Electrons at fillings 2/11, 1/3 and 3/7 of graphene's N = 3 Landau level, near a stronger dielectric

Spin-polarized electrons on the infinite plane are confined to graphene's N = 3 Landau level, with ν particles per flux quantum. Lengths are in magnetic lengths ℓ, and energies in e²/ℓ. A half-space with 9 times the host's permittivity begins at distance 0.4, which gives each unit charge an image −0.8. The pair potential is v(r) = 1/r − 0.8/√(r² + 0.64), with transform v̂(k) = 2π(1 − 0.8 exp(−0.8k))/k. The level's form factor is F = 1 − (5/4)x + (1/4)x² − (1/96)x³, with x = k². We bound ε, the least interaction energy per particle less the uniform mean field, in this projected model.

Bounds are rounded outwards: lower ones and their terms down, and upper ones (the trial states' energies) up. Gaps and percentages come from the printed numbers.

The guiding centres Rⱼ have a structure factor s = ⟨|Σⱼ exp(ik·Rⱼ)|²⟩/N ≥ 0, averaged over angles and without the mean density's peak. Write x = k² and [f] = ∫s f exp(−x/2) dx. A particle has on average aₘ = 2ν − 2(−1)ᵐ + [Lₘ] ≥ 0 partners of relative angular momentum m, with Laguerre's Lₘ(x). The statistics make aₘ = 0 for even m. With U = (1 − (5/4)x + (1/4)x² − (1/96)x³)² v̂/(4π), ε = ε₀ + [U]/2, where ε₀ = −½∫U exp(−x/2) dx = −0.150965, rounded down. Since s ≥ 0, any W ≤ U has [W] ≤ [U]. A certificate is a W whose moment the constraints bound from below. Interval arithmetic proves each inequality for all x > 0.

Those are the pair constraints. For three-fermion operators O, ⟨O†O + OO†⟩ ≥ 0 gives matrix conditions on the same unknowns. T2 is for a pair with odd m and a hole with angular momentum j about it, up to some m + j. Its diagonal is aₘ/4 + [ψ] ≥ 1, where ψ = 2(i!/(i + l)!) xˡ Lᵢ⁽ˡ⁾(x)² exp(−x/2), i = min(m, j) and l = |m − j|. T1 is for three particles, up to some total angular momentum, and starts with 3a₁ + a₃ ≥ 16 − 16/(3ν).

ν = 2/11. Use T2 for m = 5 and j = 3, with ψ = (1/10)x²(10 − 10x + (5/2)x² − (1/6)x³)² exp(−x/2).
W = 0.06146L₀ + 0.02533L₂ + 0.01633L₃ + 0.03273L₄ + 0.03193L₅ + 0.01727L₆ + 0.00327L₇ + 0.00328ψ = 0.18832 − 0.51673x + 0.91772x²/2 − 0.9264x³/6 + 0.56588x⁴/24 − 0.20422x⁵/120 + 0.04016x⁶/720 − 0.00327x⁷/5040 + 0.00328ψ ≤ U

x | 0.5 | 1.1 | 2 | 4.2 | 7.1 | 10 | 15
U | 0.07341 | 0.00233 | 0.08926 | 0.07713 | 0.1696 | 1.407 | 1.391
W | 0.02880 | 0.00225 | 0.08224 | 0.07712 | 0.1695 | 1.407 | 1.193

So [W] = 0.1738 − 0.37664ν + 0.01633a₃ + 0.03111a₅ + 0.00327a₇ + 0.00328(a₅/4 + [ψ] − 1), and ε ≥ −0.15097 + 0.05266 = −0.09831.

ν = 1/3. Use T2 for m = 3 and j = 2, with ψ = (2/3)x(3 − 3x + (1/2)x²)² exp(−x/2). The optimum with pair constraints alone violates it, with a₃/4 + [ψ] = 0.846.
W = 0.04878L₀ + 0.01831L₂ + 0.0147325L₃ + 0.02781L₄ + 0.02381L₅ + 0.01187L₆ + 0.00119L₇ + 0.01749ψ = 0.1465025 − 0.3906575x + 0.6705075x²/2 − 0.6431225x³/6 + 0.36656x⁴/24 − 0.12002x⁵/120 + 0.0202x⁶/720 − 0.00119x⁷/5040 + 0.01749ψ ≤ U

x | 0.5 | 1 | 2 | 4.9 | 8.2 | 15
U | 0.07341 | 0.00003 | 0.08926 | 0.02363 | 0.5296 | 1.391
W | 0.03450 | −0.00002 | 0.07142 | 0.02359 | 0.5294 | 1.383

So [W] = 0.151565 − 0.293005ν + 0.01036a₃ + 0.02381a₅ + 0.00119a₇ + 0.01749(a₃/4 + [ψ] − 1), and ε ≥ −0.15097 + 0.02694 = −0.12403.

ν = 3/7. Use T2 for m = 1 and j = 1, with ψ = 2(1 − x)² exp(−x/2). The optimum with pair constraints alone violates it, with a₁/4 + [ψ] = 0.794.
W = 0.03357L₀ + 0.0083475L₁ + 0.0148L₂ + 0.02035L₄ + 0.02266L₅ + 0.01224L₆ + 0.00137L₇ + 0.03339ψ = 0.1133375 − 0.3156775x + 0.57587x²/2 − 0.60075x³/6 + 0.3652x⁴/24 − 0.12487x⁵/120 + 0.02183x⁶/720 − 0.00137x⁷/5040 + 0.03339ψ ≤ U

x | 0.5 | 1.1 | 2 | 4 | 5.4 | 7 | 12.8
U | 0.07341 | 0.00233 | 0.08926 | 0.09316 | 0.00189 | 0.1468 | 2.258
W | 0.02889 | 0.00227 | 0.06936 | 0.08057 | 0.00186 | 0.1315 | 2.258

So [W] = 0.130555 − 0.226675ν + 0.02266a₅ + 0.00137a₇ + 0.03339(a₁/4 + [ψ] − 1), and ε ≥ −0.15097 + 0.01670 = −0.13427.

Upper bounds come from Hartree–Fock states. Uniform occupation gives νε₀, and each density wave adds its direct energy less its exchange. One crystal that converged poorly is left out.

State | ν = 2/11 | ν = 1/3 | ν = 3/7
uniform occupation | −0.0274 | −0.0503 | −0.0646
stripes | −0.0758 (period 6.3) | −0.0994 (period 6.5) | −0.1095 (period 6.7)
triangular Wigner crystal | −0.0813 | −0.0729 | −0.0853
triangular crystal of 2-particle bubbles | −0.0830 | −0.0980 | −0.0965
triangular crystal of 3-particle bubbles | −0.0618 | −0.1047 | −0.1087
triangular crystal of 4-particle bubbles | – | −0.0952 | −0.1080
triangular crystal of 5-particle bubbles | – | −0.0813 | −0.1025

Optimized lower bounds follow, first from the pair constraints up to a given m, and last with one group of them left out.

Constraints | ν = 2/11 | ν = 1/3 | ν = 3/7 | Time
s ≥ 0 alone | −0.1510 | −0.1510 | −0.1510 | –
m ≤ 1 | −0.1510 | −0.1510 | −0.1510 | 0.2 s
m ≤ 3 | −0.1510 | −0.1510 | −0.1510 | 0.2 s
m ≤ 5 | −0.1323 | −0.1419 | −0.1463 | 0.1 s
m ≤ 7 | −0.0988 | −0.1254 | −0.1367 | 0.1 s
m ≤ 11 | −0.0972 | −0.1253 | −0.1353 | 0.1 s
m ≤ 15 | −0.0971 | −0.1252 | −0.1352 | 0.2 s
m ≤ 19 | −0.0970 | −0.1252 | −0.1352 | 0.2 s
pairs and T1 to 15 | −0.0970 | −0.1252 | −0.1277 | 0.2 s
pairs and T2 to 4 | −0.0970 | −0.1231 | −0.1335 | 0.2 s
pairs and T2 to 10 | −0.0969 | −0.1187 | −0.1273 | 0.4 s
pairs and T1 to 15 and T2 to 16 | −0.0965 | −0.1184 | −0.1241 | 1.4 s
m ≤ 19 without the statistics' zeros | −0.0972 | −0.1253 | −0.1361 | –
m ≤ 19 without aₘ ≥ 0 | −0.1493 | −0.1496 | −0.1498 | –

With gaps relative to the best trial state's gain over uniform occupation:
At ν = 2/11, −0.0965 ≤ ε ≤ −0.0830 (24%); T1 and T2 close 3.6% of the gap that pairs leave.
At ν = 1/3, −0.1184 ≤ ε ≤ −0.1047 (25%); T1 and T2 close 33% of the gap that pairs leave.
At ν = 3/7, −0.1241 ≤ ε ≤ −0.1095 (33%); T1 and T2 close 43% of the gap that pairs leave.

The first amplitudes at the relaxations' optima are uncertified, and 0 means under 0.0005.

m | 1 | 3 | 5 | 7
pseudopotential Vₘ | 0.0959 | 0.0908 | 0.0915 | 0.0519
ν = 2/11: aₘ with pair constraints | 0.13 | 0 | 0 | 0
with T1 and T2 | 0.13 | 0 | 0 | 0
in the best trial state | 1.00 | 0.001 | 0.01 | 0.09
ν = 1/3: aₘ with pair constraints | 1.61 | 0 | 0 | 0
with T1 and T2 | 1.36 | 0.33 | 0 | 1.73
in the best trial state | 1.51 | 0.60 | 0.45 | 0.94
ν = 3/7: aₘ with pair constraints | 2.08 | 0.37 | 0 | 2.70
with T1 and T2 | 1.68 | 1.01 | 0.34 | 2.56
in the best trial state | 1.80 | 1.01 | 1.09 | 1.45